The critical coupling of a confined well in three dimensions

A particle in three dimensions is kept in r < 1, with ψ = 0 at r = 1. It has H = p² − λv, with ħ = 1 and v = r²(1 − r). Enclose the coupling λ₁ above which it has a negative level.

Bounds are rounded outwards (lower ones down, upper ones up), and β is rounded up. Gaps and percentages come from the rounded numbers as printed.

The lowest state f is radial. Here ∇²f = f″ + 2f′/r, with weight r². The wall sets f(1) = 0. Let G invert f ↦ −∇²f; here Grⁿ = (1 − rⁿ⁺²)/((n + 2)(n + 3)). Then 1/λ₁ is the top eigenvalue of the positive Birman–Schwinger operator K = Gv. The trace of K is (Gv)(0) = 1/20 − 1/30 = 1/60, so λ₁ ≥ 60.

For f > 0 and g = Kf, −∇²g = vf, so Barta's inequality and the Rayleigh quotient of g give inf f/g ≤ λ₁ ≤ ∫vfg/∫vg². Integrals use ∫rⁿ = 1/(n + 3) with the weight.

With f = 1, vf = r² − r³ and g = (1/60)h, where h = 1 − 3r⁴ + 2r⁵.
  (1 − r)(1 + r + r² + r³ − 2r⁴)(f/g − 60) = 180r⁴ − 120r⁵ = r⁴(180 − 120r) ≥ 0
  ∫vfh = 1/5 − 1/6 − 1/3 + 1/2 − 2/11 = 1/55
  ∫vh² = 1/5 − 1/6 − 2/3 + 1 − 4/11 + 9/13 − 3/2 + 16/15 − 1/4 = 103/8580
So λ₁ ≥ 60 and λ₁ ≤ 60·(1/55)/(103/8580) = 9360/103 < 90.9.

By the trace, K's other eigenvalues are at most 1/60 − 103/9360 ≤ 0.0057 = β. This f has ∫vf² = 1/5 − 1/6 = 1/30, and Temple's inequality for K gives λ₁ ≥ (∫vfg − β∫vf²)/(∫vg² − β∫vfg) = (1/3300 − 0.0057·(1/30))/(103/30888000 − 0.0057·(1/3300)) = 218205/3103 > 70.3.

So 70.3 ≤ λ₁ ≤ 90.9, a gap of 23% of λ₁ itself. Numerically (uncertified) λ₁ ≈ 88.27. On the same scale the lower bounds 60.0, 60.0 and 70.3 miss it by 32%, 32% and 20%, and the upper by 3.0%.